Rydberg blockade on a 7-site patch of the triangular lattice, at detuning Δ = 0.5

7 atoms sit on a triangular grid of spacing 1 (dots are empty):
   1   .   .
 2   3   .   .
   4   5   6
 .   .   .   7
A radius of 1.3 blockades 9 pairs: 1–2, 1–3, 2–3, 2–4, 3–4, 3–5, 4–5, 5–6, 6–7. No such pair may be doubly excited. In units of half the Rabi frequency, H = −Σ σˣᵢ − Δk on the allowed configurations, where k counts excited atoms and Δ = 0.5. Bound the lowest energy E₀.

Bounds, including those on Hψ/ψ, ⟨k⟩ and the cliques' levels, are rounded outwards (lower ones down, upper ones up). Widths come from the printed bounds.

Keeping the blockade only inside the cliques {1,2,3}, {4,5}, {6,7} enlarges the space, which can only lower the energy. Each clique is then a superatom whose drive grows as √size, with lowest level −(0.5 + √(0.25 + 4×3))/2 = −2 and −(0.5 + √(0.25 + 4×2))/2 > −1.687, so E₀ ≥ −2 − 2×1.687 = −5.374.

Off-diagonal elements are ≤ 0, so E₀ ≥ min Hψ/ψ for any ψ > 0 (Barta). The N(k) configurations with k excitations leave at most F(k) atoms free to be excited. Take ψ = 0.74ᵏ. Then Hψ/ψ (last column) is lowest for an excited set that leaves the most free:
k | N | such a set | its free atoms | F | −k/0.74 − 0.5k − 0.74F ≥
0 | 1 | {} | {1…7} | 7 | −5.18
1 | 7 | {7} | {1…5} | 5 | −5.56
2 | 12 | {1,4} | {6,7} | 2 | −5.19
3 | 4 | {1,4,6} | {} | 0 | −5.56
So this ψ gives E₀ ≥ −5.56. From above, ψ = 0.75ᵏ weights the rows by N×0.5625ᵏ ≈ 1, 3.94, 3.80, 0.712. The unrounded weights give ⟨k⟩ ≥ 1.4468, so E₀ ≤ −(0.5 + 2/0.75)⟨k⟩ ≤ −4.58.

Now let ψ be any function of k. Barta gives E₀ ≥ −5.37 if every ratio r(k) = ψ(k+1)/ψ(k) has F(k)r(k) ≤ 5.37 − 0.5k − k/r(k−1). Rounding each down:
  r(0) = 5.37/7 → 0.767
  r(1) = (5.37 − 0.5 − 1/0.767)/5 → 0.713
  r(2) = (5.37 − 1 − 2/0.713)/2 → 0.782
and finally 5.37 − 1.5 − 3/0.782 ≈ 0.034 ≥ 0. This is a tridiagonal eigenproblem with squared off-diagonals (k+1)F(k) = 7, 10, 6. Rayleigh's upper bound replaces F(k) by its mean (k+1)N(k+1)/N(k), giving 7, 2²×12/7 ≈ 6.86, 3²×4/12 ≈ 3.00.

Or each excited atom brings its own factor:
atoms | neighbours | factor | true occupation ≈
7 | 7: {6} | 0.84 | 0.44
1 | 1: {2,3} | 0.8 | 0.40
6 | 6: {5,7} | 0.84 | 0.14
2 | 2: {1,3,4} | 0.8 | 0.12
4 | 4: {2,3,5} | 0.8 | 0.24
5 | 5: {3,4,6} | 0.8 | 0.24
3 | 3: {1,2,4,5} | 0.33 | 0.04
Of the 24 configurations, none is worse than the first of these three:
  {3,7} excited, none free: −1 − 1/0.33 − 1/0.84 ≥ −5.221
  {3,6} excited, none free: −1 − 1/0.33 − 1/0.84 ≥ −5.221
  {7} excited, {1…5} free: −0.5 − 1/0.84 − 4×0.8 − 0.33 ≥ −5.221
So E₀ ≥ −5.221, against −5.56 with one factor.

Barta's and Rayleigh's bounds, each optimized separately, with parameters counted after symmetry and widths relative to the 3.2506 that driving provably gains below −1.5:
  ψ(k), from the two tridiagonal eigenvalues (3 parameters): [−5.3635, −4.6102], 23%
  a factor per excited atom (7 parameters): [−5.2002, −4.7279], 15%
  × a function of k (9 parameters): [−5.0544, −4.7346], 9.8%
  × a factor per free atom (14 parameters): [−4.7827, −4.7498], 1.0%
  × pair factors at distance 2 in the blockade graph (15 parameters): [−4.7803, −4.7499], 0.94%
  eigenvector (all 24 configurations): [−4.7507, −4.7506]

Elsewhere ψ(k) gives [−1.57, −1.47] at Δ = −4, [−4.59, −3.93] at Δ = 0, [−8.36, −7.50] at Δ = 2 and [−60.30, −60.15] at Δ = 20. For large Δ the ends approach −3Δ − 6/Δ and −3Δ − 3.00/Δ.